Weighted clusters for the transverse-field Ising ferromagnet on the bond-decorated trellis lattice, J = (−1, −1, −1), h = 1.2

Spins 1/2 with Pauli matrices X, Y, Z sit on the infinite trellis lattice with an extra site on every bond. Its 2D cell has seven sites (A1, A2, B1, B2, C1, C2, D), and B2(1,0) is B2 shifted by (1,0) cells. Each cell's ten bonds form three symmetry classes:
class 1, J₁ = −1: A1–B2, A1–B2(1,0), A2–B1, A2–B1(−1,0) (making chains)
class 2, J₂ = −1: A1–C1, A1–C2, A2–C1, A2–C2(−1,0) (making chains)
class 3, J₃ = −1: A1–D, A2–D(0,−1) (making three-site paths)
H = Σ J ZᵢZⱼ − h Σ Xᵢ counts each bond once, with h = 1.2. Bound the ground-state energy per site, e.

Bounds are rounded outwards (lower ones down, upper ones up). Gaps and percentages come from the printed numbers.

Let z₁, z₂, z₃ be the means of ⟨ZZ⟩ over each class and x(A), x(B), x(C), x(D) those of ⟨X⟩ over each letter's sites. Then e = −(4/7)z₁ − (4/7)z₂ − (2/7)z₃ − (12/35)x(A) − (12/35)x(B) − (12/35)x(C) − (6/35)x(D). A site's X term anticommutes with its half of its bonds, of norm 2.5 at an A site, 1 at a B site, 1 at a C site and 1 at a D site. Their squares add, so e ≥ −(2/7)√(1.2² + 2.5²) − (2/7)√(1.2² + 1²) − (2/7)√(1.2² + 1²) − (1/7)√(1.2² + 1²) ≥ −1.9081.

Any state bounds e from above. These repeat a unit along the given cell vectors, perhaps with commuting or disjoint gates on top, so that interval arithmetic can evaluate them on the infinite lattice.
optimized unit | repeated by | e ≤
seven unentangled spins | (1,0) (0,1) | −1.7132
seven spins with 10 commuting gates exp(−iθSᶻSᶻ), one a bond, in local axes | (1,0) (0,1) | −1.7164
two 14-site clusters | (2,0) (1,−2) | −1.7158
two 14-site clusters joined by three 4-site and four 3-site gates | (2,0) (0,2) | −1.7168

For Anderson's cluster bound, spread one cell's total couplings, −4 for z₁, −4 for z₂, −2 for z₃, −2.4 for x(A), −2.4 for x(B), −2.4 for x(C) and −1.2 for x(D), over the matching terms in a cluster, to make an operator W. Averaged over its symmetry copies, ⟨W⟩ = 7e in the ground state, so e ≥ λ/7 for its lowest eigenvalue λ. The weights can be tuned, and other terms added with weights that cancel over equivalent places, since neither changes that average. These are four of 36 clusters tried with tuned weights, each the best trade-off of bound and simplicity in its size range:
I, a class-1 bond with four of its five neighbours: A1, B2, C1, D, C2, A1(−1,0)
II, A1 with its five neighbours and two further sites: A1, D, C1, C2, B2, B2(1,0), A2, A2(1,0)
III, D with its two neighbours and eight further sites: D, A1, A2(0,1), B2, B1(0,1), B2(1,0), B1(−1,1), C1, C2, C1(0,1), C2(−1,1)
IV, C1 with its two neighbours and ten further sites: C1, A1, A2, B1, B2, C2, C2(−1,0), B1(−1,0), B2(1,0), D, D(0,−1), A1(−1,0), A2(1,0)

The table has certified lower bounds on e, with the number of free weights in brackets. The gap is from a row's best bound to the best trial state's energy, relative to that energy's magnitude, 1.7168.
cluster | sites | bonds by class | equal weights | tuned weights | added pair terms | added three-site terms | gap | seconds
I | 6 | 2+2+1 | −1.7601 | −1.7273 (4) | −1.7273 (11) | −1.7273 (24) | 0.61% | 0.1
II | 8 | 2+4+1 | −1.7841 | −1.7206 (2) | −1.7205 (4) | −1.7205 (6) | 0.22% | 0.2
III | 11 | 4+4+2 | −1.7202 | none free | none free | none free | 0.20% | 0.2
IV | 13 | 6+6+2 | −1.7384 | −1.7181 (7) | −1.7174 (48) | not run | 0.035% | 14
On IV, tuned weights close 94% of the gap from −1.7384 and added pair terms 3.2%.

Number the sites of II from 1 to 8. Each row's terms share its weight evenly.
for | terms | equal weight | mean in a ground state of that W | tuned weight
z₁ | 1–5, 1–6 | −4 | 0.832 | −4
z₂ | 1–3, 1–4 | −2 | 0.715 | −3.2
z₂ | 3–7, 4–8 | −2 | 0.586 | −0.8
z₃ | 1–2 | −2 | 0.832 | −2
x(A) | 1 | −0.8 | 0.188 | −2.3
x(A) | 7, 8 | −1.6 | 0.768 | −0.1
x(B) | 5, 6 | −2.4 | 0.545 | −2.4
x(C) | 3, 4 | −2.4 | 0.647 | −2.4
x(D) | 2 | −1.2 | 0.545 | −1.2
Equal weights let x(A) be 0.188 on site 1 but 0.768 on the equivalent site 7. Tuning gives these two terms the weights −2.3 and −0.050, and both means become 0.317 in a mixture of the tuned W's lowest states. With these rounded weights, interval Cholesky factorization proves W ≥ −12.0458, so e ≥ −1.7209. The table's −1.7206 comes from a separate certificate, with the weights tuned to seven decimals.

The best lower bound is the table's entry for IV with added pair terms, whose certificate isn't printed. So −1.7174 ≤ e ≤ −1.7168. Quantum Monte Carlo on 896 sites at temperature 1/10 gives an uncertified −1.7167 ± 0.0004, which is 0.0001 above the upper bound, but within its error of it.

Reusing cluster III, without added terms, at other values of h gives these bounds, beside some of its uncertified means:
h | e ≥ | x(A) | x(B) | x(C) | x(D)
0.45 | −1.4703 | 0.09 | 0.22 | 0.22 | 0.22
0.7 | −1.5288 | 0.15 | 0.34 | 0.34 | 0.34
0.95 | −1.6118 | 0.22 | 0.45 | 0.45 | 0.44
1.45 | −1.8579 | 0.44 | 0.69 | 0.69 | 0.68
1.7 | −2.0275 | 0.58 | 0.80 | 0.80 | 0.80
2.2 | −2.4337 | 0.76 | 0.91 | 0.91 | 0.91
Used as a trial state at another h, the original ground state has energy e + (−(2/7)x(A) − (2/7)x(B) − (2/7)x(C) − (1/7)x(D))(h − 1.2), which can't be below that row's bound. Since e ≤ −1.7168, h = 1.45 gives (2/7)x(A) + (2/7)x(B) + (2/7)x(C) + (1/7)x(D) ≤ (−1.8579 + 1.7168)/(−0.25) ≤ 0.565 and h = 0.95 gives (2/7)x(A) + (2/7)x(B) + (2/7)x(C) + (1/7)x(D) ≥ (−1.6118 + 1.7168)/0.25 ≥ 0.420.